16 free fermions in a polyomino of 13 squares

· · · A B
· C D E F
G H I J ·
K L M · ·

A to M are unit squares. Spinless fermions fill the lowest 16 levels λₙ of the continuum −∇² in their union, which has hard walls. Bound each level and the total energy. How sharp is Yang's inequality?

Bounds are rounded outwards (lower ones down, upper ones up). Gaps and percentages come from the printed bounds.

With area 13, the Li–Yau bound on the sum is 2π×16²/13 ≥ 123.7. Cutting the region into rectangles, and freeing each side that isn't entirely wall, lowers every level. A rectangle's levels are π² times the sum of (half-waves/length)² along x and y:

piece | size | hard on | levels/π²
ABEF | 2×2 | right, top | (1/4)² + (1/4)² = 1/8; (1/4)² + (3/4)² = 5/8; (3/4)² + (1/4)² = 5/8; (3/4)² + (3/4)² = 9/8; (1/4)² + (5/4)² = 13/8; (5/4)² + (1/4)² = 13/8; too high: (3/4)² + (5/4)² = 17/8
CDHILM | 2×3 | bottom, top | 0 + (1/3)² = 1/9; (1/2)² + (1/3)² = 13/36; 0 + (2/3)² = 4/9; (1/2)² + (2/3)² = 25/36; 0 + 1 = 1; 1 + (1/3)² = 10/9; (1/2)² + 1 = 5/4; 1 + (2/3)² = 13/9; too high: 0 + (4/3)² = 16/9
GK | 1×2 | left, bottom, top | (1/2)² + (1/2)² = 1/2; (1/2)² + 1 = 5/4; too high: (1/2)² + (3/2)² = 5/2
J | 1×1 | right, bottom | (1/2)² + (1/2)² = 1/2; too high: (1/2)² + (3/2)² = 5/2

Hard partitions raise every level:

piece | size | levels/π²
ABEF | 2×2 | (1/2)² + (1/2)² = 1/2; (1/2)² + 1 = 5/4; 1 + (1/2)² = 5/4; 1 + 1 = 2; (1/2)² + (3/2)² = 5/2; (3/2)² + (1/2)² = 5/2; too high: 1 + (3/2)² = 13/4
CDHILM | 2×3 | (1/2)² + (1/3)² = 13/36; (1/2)² + (2/3)² = 25/36; 1 + (1/3)² = 10/9; (1/2)² + 1 = 5/4; 1 + (2/3)² = 13/9; 1 + 1 = 2; (1/2)² + (4/3)² = 73/36; (3/2)² + (1/3)² = 85/36; too high: (3/2)² + (2/3)² = 97/36
GK | 1×2 | 1 + (1/2)² = 5/4; 1 + 1 = 2; too high: 1 + (3/2)² = 13/4
J | 1×1 | 1 + 1 = 2; too high: 1 + 2² = 5

Crouzeix–Raviart levels μₙ on triangles of diameter at most h give 1/λₙ ≤ 1/μₙ + (0.1893h)² (Liu). This proves λ₂₀ ≥ 25.3, which lets the Lehmann–Goerisch method turn 19 piecewise polynomial Ritz functions into lower bounds. Level by level, there are four lower bounds and two upper ones:

n | ≥ cut | ≥ enclosing 5×4 box | ≥ Liu | ≥ Lehmann | ≤ Ritz | ≤ partitioned
1 | 1.09 | 1.01 | 2.24 | 2.26622 | 2.26623 | 3.57
2 | 1.23 | 2.19 | 3.73 | 3.77154 | 3.77156 | 4.94
3 | 3.56 | 2.86 | 4.97 | 5.00945 | 5.00946 | 6.86
4 | 4.38 | 4.04 | 6.84 | 6.92077 | 6.92080 | 10.97
5 | 4.93 | 4.16 | 7.03 | 7.08313 | 7.08315 | 12.34
6 | 4.93 | 5.94 | 10.15 | 10.27602 | 10.27607 | 12.34
7 | 6.16 | 6.02 | 10.43 | 10.55752 | 10.55757 | 12.34
8 | 6.16 | 6.93 | 11.79 | 11.95885 | 11.95891 | 12.34
9 | 6.85 | 7.13 | 12.64 | 12.79644 | 12.79649 | 14.26
10 | 9.86 | 8.78 | 13.05 | 13.22727 | 13.22734 | 19.74
11 | 10.96 | 9.10 | 13.63 | 13.81158 | 13.81164 | 19.74
12 | 11.10 | 10.26 | 16.59 | 16.86420 | 16.86436 | 19.74
13 | 12.33 | 10.48 | 17.96 | 18.32258 | 18.32299 | 19.74
14 | 12.33 | 11.44 | 18.91 | 19.22872 | 19.22986 | 20.02
15 | 14.25 | 11.86 | 19.35 | 19.73919 | 19.73922 | 23.31
16 | 16.03 | 12.33 | 20.33 | 20.73429 | 20.73539 | 24.68

Below, bracketing sums the cut and partitioned columns, and the finer Liu row and the last row sum theirs. The other rows are separate runs. Rows with a polynomial degree use Lehmann–Goerisch and Ritz, on meshes that are plain or graded towards the re-entrant corners. Liu's totals are compared with the last upper bound.

method | size | total ≥ | total ≤ | gap/upper | time
bracketing | 4 and 4 pieces | 126 | 237 | 47% | –
Liu, h = 0.50 | 294 edges | 157.3 | – | 18% | 50 ms
Liu, h = 0.13 | 4920 edges | 189.6 | – | 1.5% | 0.7 s
degree 2 | 87 functions | no bound, as Ritz value 19 is 28.47 | 209.0 | – | 7 ms
degree 3 | 208 functions | 187.6 | 193.7 | 3.1% | 30 ms
degree 3, graded | 616 functions | 191.4 | 193.1 | 0.88% | 40 ms
degree 5, graded | 2926 functions | 192.5677 | 192.5711 | 0.0018% | 0.2 s

In the plane, Yang's second inequality limits each level to three times the mean of those before it. For n = 2 to 16, the Ritz values make that at most 6.80, 9.06, 11.1, 13.5, 15.1, 17.7, 19.7, 21.7, 23.6, 25.2, 26.7, 28.7, 30.7, 32.6, 34.4. It comes closest at n = 6, where Lehmann's bound is 68% of the limit.